Bounds from concavity in the extended Hubbard model on the three-leg ladder at n = 1/2

Spin-½ electrons move on an infinite one-dimensional lattice with sites A, B and C in each cell. Each cell's bonds, with the far end's cell offset in brackets, are of three types:
  α (legs): A–A(1), C–C(1)
  β (legs): B–B(1)
  γ (rungs): A–B, B–C
Coordination numbers are 3 for A and C, and 4 for B.

  H = Σ_bonds [−t T_ij + V n_i n_j] + Σ_sites U d_i,

with T_ij = Σ_σ (c†_iσ c_jσ + h.c.), n_i = n_i↑ + n_i↓ and d_i = n_i↑ n_i↓. Here t = 1, V = −0.5 and U = 4. There are n = 1/2 electrons per site, or 3/2 per cell, and e is the ground-state energy per site. What do energy bounds at other values of V prove about w = ⟨∂H/∂V⟩ per site, in any ground state at V = −0.5?

Bounds on e and w are rounded outwards (lower ones down, upper ones up). Gaps come from the printed numbers.

Here w = (2/3)⟨n_i n_j on α bonds⟩ + (1/3)⟨n_i n_j on β bonds⟩ + (2/3)⟨n_i n_j on γ bonds⟩, averaged over equivalent terms. The ground state at V = −0.5 is a trial state at any other V, so e(V) ≤ e(−0.5) + (V + 0.5)w. A lower bound at a larger V therefore limits w from below, and one at a smaller V from above.

Lower bounds come from Anderson's argument. In a symmetry-averaged state equivalent terms have equal means, so one cell of H − μ Σ n_i has the same mean as any cluster operator h with the same total coefficient for each type of term. That mean is at least the lowest level of h over all particle numbers. The equivalent sites are A ~ C. The coefficients are optimized on the sites A0 B0 A1 B1, and then on A0 B0 A1 B1 C1 A2 B2, there with T_ij and S_i·S_j allowed on further pairs (S_i the spin at i), in 1 s a point. Sites are named by position, so B1 is site B of cell 1. Upper bounds are from matrix-product states of bond dimension up to 56. The gap between the two is given relative to the energy that the upper bound gains over uncorrelated sites, filled at random so as to minimize just the on-site terms.

At V = −0.5, with sites numbered from 1 as listed, the coefficients on four sites, at μ = −1.6, round to
  h = −2 T_13 − T_24 − 2(T_12 + T_34)/2 + 8(d_1 + d_3)/2 + 4(d_2 + d_4)/2 − n_1 n_3 − 0.5 n_2 n_4 − (n_1 n_2 + n_3 n_4)/2 + 3.2(n_1 + n_3)/2 + 1.6(n_2 + n_4)/2.
With 0, 1, 2, … electrons the lowest levels are about 0.00, −1.30, −2.420, −1.77, −1.20, 0.53, 2.36, 6.68, 11.60. The proved minimum gives e ≥ [−2.4202 − 1.6 × 1.5]/3 ≥ −1.607.

At V = −1, the coefficients on four sites, at μ = −2.02, round to
  h = −2 T_13 − T_24 − 2(T_12 + T_34)/2 + 8(d_1 + d_3)/2 + 4(d_2 + d_4)/2 − 2 n_1 n_3 − n_2 n_4 − 2(n_1 n_2 + n_3 n_4)/2 + 4.04(n_1 + n_3)/2 + 2.02(n_2 + n_4)/2.
The levels are about 0.00, −0.99, −2.160, −1.91, −2.155, −1.33, −0.82, 1.69, 4.12. The proved minimum gives e ≥ [−2.1596 − 2.02 × 1.5]/3 ≥ −1.730.

The table's other lower bounds, including all those on 7 sites, come from separate certificates that are not shown. Unless stated otherwise, what follows uses the better lower bound in each row.
V | lower bound, 4 sites | lower bound, 7 sites | upper bound | uncorrelated sites | gap
−2 | −2.334 | −2.334 | – | – | –
−1.5 | −1.876 | −1.728 | – | – | –
−1 | −1.730 | −1.483 | −1.365 | −0.417 | 12%
−0.75 | −1.668 | −1.392 | – | – | –
−0.5 | −1.607 | −1.308 | −1.183 | −0.208 | 13%
−0.375 | −1.578 | −1.267 | – | – | –
−0.25 | −1.549 | −1.228 | −1.097 | −0.104 | 13%
−0.125 | −1.521 | −1.190 | – | – | –
0 | −1.493 | −1.153 | – | – | –

The chords from V = −0.5 are:
  to −2: w ≤ (−1.183 + 2.334)/1.5 ≤ 0.768
  to −1.5: w ≤ (−1.183 + 1.728) ≤ 0.545
  to −1: w ≤ (−1.183 + 1.483)/0.5 ≤ 0.600
  to −0.75: w ≤ (−1.183 + 1.392)/0.25 ≤ 0.836
  to −0.375: w ≥ (−1.267 + 1.183)/0.125 ≥ −0.672
  to −0.25: w ≥ (−1.228 + 1.183)/0.25 ≥ −0.180
  to −0.125: w ≥ (−1.190 + 1.183)/0.375 ≥ −0.019
  to 0: w ≥ (−1.153 + 1.183)/0.5 ≥ 0.060
So 0.060 ≤ w ≤ 0.545, from V = 0 and −1.5. The trial state has 0.350 (uncertified). With four sites the range is −0.620 to 0.693. The short chord to −0.375 is not the best, and over so small a step the gap 0.125 amounts to 1.0 in w.

At V = −1 the best chords go to 0 and −1.5: w ≥ (−1.153 + 1.365) ≥ 0.212 and w ≤ (−1.365 + 1.728)/0.5 ≤ 0.726, against 0.376 in the trial state.
At V = −0.25 the best chords go to 0 and −1.5: w ≥ (−1.153 + 1.097)/0.25 ≥ −0.224 and w ≤ (−1.097 + 1.728)/1.25 ≤ 0.505, against 0.339 in the trial state.
These two ranges overlap, so they do not prove that w changes at all. Concavity also fills in the table: e(−0.4375) is at least the average of −1.308 and −1.267, so at least −1.288, and at most −1.183 + 0.0625 × (0.545) ≤ −1.148.